Effective mass along ∇z from the ground state's density, in a body-centred tetragonal lattice with space group I4/mmm

In the infinite continuum, H = −∇² + (∇²√ρ)/√ρ has ground state √ρ, where

ρ = 1 − 0.3 C₁ − 0.3 C₂
C₁ = cos x cos z + cos y cos z
C₂ = cos 2z

The coordinates are the phases of the reciprocal basis vectors, in which ∇² = ∂x² + ∂y² + 0.75∂z². For small k along ∇z the lowest band is φ|k|². Bound φ = m/m*, which is also a mean-field condensate's superfluid fraction at this density.

Bounds are rounded outwards (lower ones down, upper ones up). Percentages come from the printed numbers.

For periodic u, the state √ρ exp(iκ(z + u)) has energy κ²J, where J = ⟨ρ|∇(z + u)|²⟩ is a mean over the cell. The best u is exact to order κ², so φ = min J/0.75. Subdivision and a term-by-term estimate prove 0.1 ≤ ρ ≤ 1.46, so φ ≥ 0.1. By Cauchy–Schwarz, any conserved current also gives a lower bound. A uniform one gives φ ≥ 1/⟨1/ρ⟩ ≥ 0.84, and straight streamlines (Leggett) the mean of each line's harmonic mean, φ ≥ 0.86. At fixed z, ρ averages to 1 − 0.3 cos 2z, so the best u(z) gives the harmonic mean of that, φ ≤ 0.954.

Any u has a residual r = ∇·ρ∇(z + u), and correcting it would lower J by exactly ⟨r (−∇·ρ∇)⁻¹ r⟩. Replacing ρ there by its extremes puts the minimum between J − R/0.1 and J − R/1.46, where R = ⟨r (−∇²)⁻¹ r⟩. These six waves are needed, with −∇²f = tf:

wave | t | mean square
f₁ = cos x sin z + cos y sin z | 1.75 | 1/2
f₂ = sin 2z | 3 | 1/2
f₃ = cos x cos y sin 2z | 5 | 1/8
f₄ = cos 2x sin 2z + cos 2y sin 2z | 7 | 1/2
f₅ = cos x sin 3z + cos y sin 3z | 7.75 | 1/2
f₆ = sin 4z | 12 | 1/2

∇z·∇C₁ = −0.75 f₁ and ∇z·∇C₂ = −1.5 f₂. So u = 0 has r = 0.225 f₁ + 0.45 f₂ and R = 0.225²×(1/2)/1.75 + 0.45²×(1/2)/3 ≈ 0.04821, giving 0.357 ≤ φ ≤ 0.956, which gains nothing from below. Next vary u in f₁ and f₂.

−∇·(C₁∇f₁) = (3/4) f₂ + (5/2) f₃ + (7/8) f₄
−∇·(C₂∇f₁) = −(1/8) f₁ + (13/8) f₅
−∇·(C₁∇f₂) = (3/4) f₁ + (9/4) f₅
−∇·(C₂∇f₂) = 3 f₆

With coefficients c₁ and c₂, J = 0.75 − 0.225 c₁ − 0.45 c₂ + 0.89375 c₁² − 0.225 c₁c₂ + 1.5 c₂². Near its minimum, u = 0.15 f₁ + 0.16 f₂ has J ≈ 0.6974 and
r = −0.007125 f₁ + 0.00375 f₂ + 0.1125 f₃ + 0.039375 f₄ + 0.181125 f₅ + 0.144 f₆.
Then R ≈ 0.003425 (its largest parts being 62% from f₅, 25% from f₆ and 9.2% from f₃), so 0.884 ≤ φ ≤ 0.927. The best u has the symmetry of ∇z·∇ρ, and all such waves up to a cutoff give:

symmetrized waves in u | J/0.75 ≤ | φ ≥ | φ ≤ | width/(1 − φ) | time
2 with t ≤ 3 | 0.930 | 0.884 | 0.927 | 55% | 1 ms
5 with t ≤ 7 | 0.930 | 0.884 | 0.927 | 55% | 0.9 ms
11 with t ≤ 13 | 0.9237 | 0.9171 | 0.9233 | 8.0% | 1 ms
25 with t ≤ 23.75 | 0.9228 | 0.9206 | 0.9227 | 2.7% | 2 ms
56 with t ≤ 43.75 | 0.92249 | 0.92216 | 0.92247 | 0.40% | 2 ms
124 with t ≤ 77 | 0.922432 | 0.922396 | 0.922430 | 0.044% | 4 ms
273 with t ≤ 133 | 0.9224247 | 0.9224218 | 0.9224246 | 0.0036% | 6 ms
601 with t ≤ 232 | 0.92242410 | 0.92242396 | 0.92242409 | 0.00017% | 23 ms

So 1.08410004 ≤ m*/m ≤ 1.08410021. Second order in ρ − 1 gives 1 − 0.04821/0.75, which is provably too high, by about 17% of 1 − φ. Along ∇x, φ lies in [0.9859, 0.9860], so that direction is lighter.

Changing the modulation gives:

ρ | second order | certified φ
1 − 0.15 C₁ − 0.15 C₂ | 0.9839 | [0.9829, 0.9830]
1 + 0.15 C₁ + 0.15 C₂ | 0.9839 | [0.9843, 0.9844]
1 − 0.3 C₂ | 0.9550 | [0.9539, 0.9540]
1 − 0.3 C₁ | 0.9807 | [0.9800, 0.9801]